Counting the levels of the soft-core Coulomb potential

In the continuum in three dimensions, H = −½∇² + V(r) in atomic units, with V(r) = −1/√(r² + 900). For E = −0.006, −0.009 and −0.014, limit the number N(ℓ) of levels below E with angular momentum ℓ, and the total Σ(2ℓ + 1)N(ℓ).

Limits and their constants are rounded outwards to the digits shown (lower ones down, upper ones up), before being turned into whole counts. The tables' limits and the percentages come from the printed numbers.

In t = ln r, N(ℓ) counts the levels of −d²/dt² − q below −λ², where λ = ℓ + ½ and q = r²(E − V)/0.5. At E = −0.006, q = 2r²/√(900 + r²) − 0.012r², which peaks at r ≈ 87 and vanishes at 164. As q ≤ 73.67 ≤ 9.5², only ℓ ≤ 8 can count (Hardy). Each nodal interval needs its own share of ∫q₊^p dt, where q₊ = max(q, 0) (Bargmann for p = 1, otherwise Glaser–Martin–Grosse–Thirring):
∫q₊ dt ≈ 112.07, times 1/2, gives N ≤ 56.04/λ
∫q₊² dt ≈ 5851.1, times 3/16, gives N ≤ 1098/λ³
∫q₊⁴ dt ≈ 2.2577×10⁷, times 945/8192, gives N ≤ 2605000/λ⁷
∫√q₊ dt ≈ 18.810, times 2/π, gives N ≤ 11.98, as V is monotonic (Calogero–Cohn)
Solvable wells in t, with y ∝ r^b, give both limits. Morse's c + A(2y − y²) has ⌈(√A − √(λ² − c))/|b| − ½⌉ levels. Pöschl and Teller's c + Ay/(1 + y)² has ⌈(√(A + b²/4) − 2√(λ² − c))/b − ½⌉ levels. A negative count means none. Interval arithmetic proves:
(a) Aimed at ℓ = 6, y = r/87 allows q ≥ −24.6 + 98(2y − y²), so N ≥ ⌈9.399 − √(λ² + 24.6)⌉.
(b) Aimed at ℓ = 0, y = (r/93)^(5/4) allows q ≥ −3.67 + 73(2y − y²), so N ≥ ⌈6.335 − 4√(λ² + 3.67)/5⌉.
(c) Aimed at ℓ = 6, y = (r/80)³ allows q ≤ 23.78 + 216y/(1 + y)², so N ≤ ⌈4.425 − 2√(λ² − 23.78)/3⌉ for λ² > 23.78.
(d) Aimed at ℓ = 0, y = r/87 allows q ≤ 75(2y − y²), so N ≤ ⌈8.161 − λ⌉.
The table has the three integral limits that depend on λ, which are to be rounded down, and the lettered ones, which are to be rounded up. Then come the range that all the limits prove, Calogero and Cohn's included, and the true N from a validated node count.
ℓ | p=1 | p=2 | p=4 | (a) | (b) | (c) | (d) | proved | N
0 | 112.1 | 8790 | 334000000 | 4.41 | 4.75 | none | 7.67 | 5–8 | 6
1 | 37.4 | 326 | 153000 | 4.21 | 4.38 | none | 6.67 | 5–7 | 5
2 | 22.5 | 70.3 | 4270 | 3.84 | 3.81 | none | 5.67 | 4–6 | 5
3 | 16.1 | 25.7 | 405 | 3.32 | 3.14 | none | 4.67 | 4–5 | 4
4 | 12.5 | 12.1 | 69.8 | 2.70 | 2.42 | none | 3.67 | 3–4 | 3
5 | 10.2 | 6.60 | 17.2 | 1.99 | 1.67 | 2.73 | 2.67 | 2–3 | 3
6 | 8.63 | 3.999 | 5.32 | 1.22 | 0.91 | 1.56 | 1.67 | 2 | 2
7 | 7.48 | 2.61 | 1.96 | 0.40 | 0.14 | 0.63 | 0.67 | 1 | 1
8 | 6.60 | 1.79 | 0.82 | −0.45 | −0.64 | −0.21 | −0.33 | 0 | 0
The total, 175, is bracketed by 5 + 15 + 20 + 28 + 27 + 22 + 26 + 15 = 158 and 8 + 21 + 30 + 35 + 36 + 33 + 26 + 15 = 204. For ℓ ≤ 8, Bargmann alone allows 974, and all the integrals 395. Numerically, as λ rises from ½, N drops at λ ≈ 0.94, 2.65, 4.16, 5.53, 6.80 and 8.00. These have Σλ ≈ 28.08 and Σλ³ ≈ 1087, which are 50% and 99% of their Lieb–Thirring limits, 56.04 and 1098.

At E = −0.009, q = 2r²/√(900 + r²) − 0.018r², which peaks at r ≈ 60 and vanishes at 107. As q ≤ 42.54 ≤ 7.5², only ℓ ≤ 6 can count. The integrals are about 59.211, 1771.24, 2272000 and 13.267, so N ≤ 29.61/λ, 332.2/λ³, 262100/λ⁷ and 8.45.
(a) Aimed at ℓ = 4, y = r/60 allows q ≥ −26.8 + 69(2y − y²), so N ≥ ⌈7.806 − √(λ² + 26.8)⌉.
(b) Aimed at ℓ = 0, y = (r/63)^(3/2) allows q ≥ −0.76 + 42(2y − y²), so N ≥ ⌈3.820 − 2√(λ² + 0.76)/3⌉.
(c) Aimed at ℓ = 4, y = (r/55)³ allows q ≤ 9.8 + 140y/(1 + y)², so N ≤ ⌈3.476 − 2√(λ² − 9.8)/3⌉ for λ² > 9.8.
(d) Aimed at ℓ = 0, y = (r/43)^(5/2) allows q ≤ 0.15 + 240y/(1 + y)², so N ≤ ⌈5.717 − 4√(λ² − 0.15)/5⌉.
ℓ | p=1 | p=2 | p=4 | (a) | (b) | (c) | (d) | proved | N
0 | 59.3 | 2660 | 33600000 | 2.60 | 3.15 | none | 5.47 | 4–6 | 4
1 | 19.8 | 98.5 | 15400 | 2.41 | 2.66 | none | 4.56 | 3–5 | 3
2 | 11.9 | 21.3 | 430 | 2.05 | 2.05 | none | 3.75 | 3–4 | 3
3 | 8.46 | 7.75 | 40.8 | 1.55 | 1.41 | 2.44 | 2.94 | 2–3 | 2
4 | 6.58 | 3.65 | 7.02 | 0.94 | 0.76 | 1.33 | 2.14 | 1–2 | 2
5 | 5.39 | 1.997 | 1.73 | 0.25 | 0.10 | 0.47 | 1.33 | 1 | 1
6 | 4.56 | 1.21 | 0.54 | −0.51 | −0.56 | −0.32 | 0.53 | 0 | 0
The total, 71, is bracketed by 4 + 9 + 15 + 14 + 9 + 11 = 62 and 6 + 15 + 20 + 21 + 18 + 11 = 91.

At E = −0.014, q = 2r²/√(900 + r²) − 0.028r², which peaks at r ≈ 39 and vanishes at 64.8. As q ≤ 19.24 ≤ 4.5², only ℓ ≤ 3 can count. The integrals are about 24.029, 320.44, 83390 and 8.1767, so N ≤ 12.02/λ, 60.09/λ³, 9620/λ⁷ and 5.21.
(a) Aimed at ℓ = 2, y = (r/39)^(5/4) allows q ≥ −6.01 + 25(2y − y²), so N ≥ ⌈3.500 − 4√(λ² + 6.01)/5⌉.
(b) Aimed at ℓ = 0, y = (r/41)^(3/2) allows q ≥ −0.51 + 17(2y − y²), so N ≥ ⌈2.248 − 2√(λ² + 0.51)/3⌉.
(c) Aimed at ℓ = 2, y = (r/36)³ allows q ≤ 2.96 + 68y/(1 + y)², so N ≤ ⌈2.294 − 2√(λ² − 2.96)/3⌉ for λ² > 2.96.
(d) Aimed at ℓ = 0, y = (r/32)^(5/2) allows q ≤ 0.13 + 88y/(1 + y)², so N ≤ ⌈3.286 − 4√(λ² − 0.13)/5⌉.
ℓ | p=1 | p=2 | p=4 | (a) | (b) | (c) | (d) | proved | N
0 | 24.1 | 481 | 1240000 | 1.49 | 1.66 | none | 3.01 | 2–4 | 2
1 | 8.02 | 17.9 | 564 | 1.20 | 1.14 | none | 2.13 | 2–3 | 2
2 | 4.81 | 3.85 | 15.8 | 0.69 | 0.51 | 1.09 | 1.31 | 1–2 | 1
3 | 3.44 | 1.41 | 1.50 | 0.08 | −0.14 | 0.27 | 0.51 | 1 | 1
The total, 20, is bracketed by 2 + 6 + 5 + 7 = 20 and 4 + 9 + 10 + 7 = 30.